Quantum bond vibrations in a C₁₅H₁₃ skeleton with two six-membered rings

In a Su–Schrieffer–Heeger model without Coulomb terms, 15 π electrons in all, each of spin ½, move on 15 carbon atoms, bonded along 1–2–3–4–5–6–7–8–9–10–11–12–13–14–5, 6–11, 13–15. The one-electron matrix h has −t on each of the 16 bonds, and each t is the coordinate of its own untruncated oscillator, with the potential (t − 1)²/κ and the quantum ω. In units of an unstrained bond's hopping, κ = 0.6 and ω = 0.1. Enclose the ground energy E, counted from the free oscillators' zero-point energy.

Bounds are rounded outwards (lower ones down, upper ones up), and both terms of a bond's energy are rounded so as to lower it. The tables' gaps come from the printed numbers.

At t = 1, det(x + h) = x(x¹⁴ − 16x¹² + 99x¹⁰ − 305x⁸ + 497x⁶ − 416x⁴ + 156x² − 17). The occupied Hückel levels are −2.397, −1.817, −1.704, −1.366, −1.124, −0.863, −0.419, 0, the last singly, which give −19.380. A Lewis structure that doubles 1–2, 3–4, 5–14, 7–8, 9–10, 11–12, 13–15, at t = 1.6, gives E ≤ −7·2.6 = −18.2.

At any geometry the electrons' energy is at least −tr|X|, with X = h − μ, and tr|X| ≤ tr(A + XA⁻¹X)/2 for every matrix A > 0. That is quadratic in the t's, so H lies above a set of softened harmonic oscillators. For μ = 0 and a diagonal A, each atom adds −A/2. A bond gains −ct², with c the mean of 1/A on its two atoms, and its ground energy is −c/(1 − κc) + (ω/2)(√(1 − κc) − 1).
A = 2.1, as in McClelland's bound, gives E ≥ −15·1.05 − 16(0.6667 + 0.0078) = −26.542. Better, take A = 1.5 on the two atoms with one bond, 2 on the nine atoms with two bonds and 2.4 on the four atoms with three bonds:
one bond of type 1–2: c = 7/12, 1 − κc = 13/20, energy −0.8975 − 0.0097
one bond of type 1–3: c = 13/24, 1 − κc = 27/40, energy −0.8025 − 0.009
five bonds of type 2–2: c = 1/2, 1 − κc = 7/10, energy −0.7143 − 0.0082
seven bonds of type 2–3: c = 11/24, 1 − κc = 29/40, energy −0.6322 − 0.0075
two bonds of type 3–3: c = 5/12, 1 − κc = 3/4, energy −0.5556 − 0.0067
So E ≥ −(2·1.5 + 9·2 + 4·2.4)/2 − 1·0.9072 − 1·0.8115 − 5·0.7225 − 7·0.6397 − 2·0.5623 = −26.2337.

From above, relaxing the bonds to t = 1 + κp, with p the bond order, moves the levels to −3.20, −2.50, −2.32, −1.88, −1.51, −1.26, −0.72, 0, at an elastic cost of 3.729. From the unrounded levels, that determinant gives E ≤ −23.072, and mixing in states with one phonon and one electron–hole pair gives E ≤ −23.119 (30 ms). The tables give upper minus lower bound relative to the upper bound's gain over Hückel, here 3.739. The choice A = |X|, with μ at the Fermi level, makes the inequality exact at one geometry, but here μ lies on the half-filled level, so |X| is singular. The first two rows are worked above, and the last bound is a separate certificate with a full matrix A.
A | E ≥ | gap
a number | −26.542 | 92%
by number of bonds | −26.2337 | 83%
optimized (20 ms) | −23.447 | 8.8%

The optimized A leaves frequencies of 0.17, 0.56, 0.67, 0.67, 0.69, 0.71, 0.73, 0.75, 0.77, 0.79, 0.82, 0.83, 0.84, 0.85, 0.85, 0.86 times ω. Against the determinant it loses 0.375, 41% of that in the potential's minimum and 59% in zero-point energy, while the phonon admixture gains 0.047. Uncertified:
bonds | relaxed t | mean t in the lower bound
1–2 | 1.55 | 1.54
2–3 | 1.24 | 1.24
3–4 | 1.51 | 1.50
4–5 | 1.23 | 1.24
5–6, 13–14 | 1.27 | 1.27
5–14 | 1.44 | 1.43
6–7, 11–12 | 1.36 | 1.35
6–11, 10–11 | 1.31 | 1.31
7–8 | 1.43 | 1.42
8–9 | 1.35 | 1.35
9–10 | 1.44 | 1.44
12–13 | 1.32 | 1.32
13–15 | 1.41 | 1.40

one change | range of relaxed t | E ≥, optimized A | E ≤ | gap
ω = 0.03 | as above | −23.289 | −23.087 | 5.4%
ω = 0.3 | as above | −23.866 | −23.199 | 17%
ω = 0.5 | as above | −24.249 | −23.267 | 25%
ω = 1 | as above | −25.126 | −23.401 | 43%
κ = 0.1 | 1.04 to 1.09 | −20.091 | −20.000 | 15%
κ = 0.2 | 1.09 to 1.18 | −20.767 | −20.621 | 12%
κ = 0.3 | 1.13 to 1.27 | −21.438 | −21.244 | 10%
κ = 1.2 | 1.39 to 2.13 | −27.491 | −26.906 | 7.8%
κ = 1.5 | 1.45 to 2.43 | −29.531 | −28.819 | 7.5%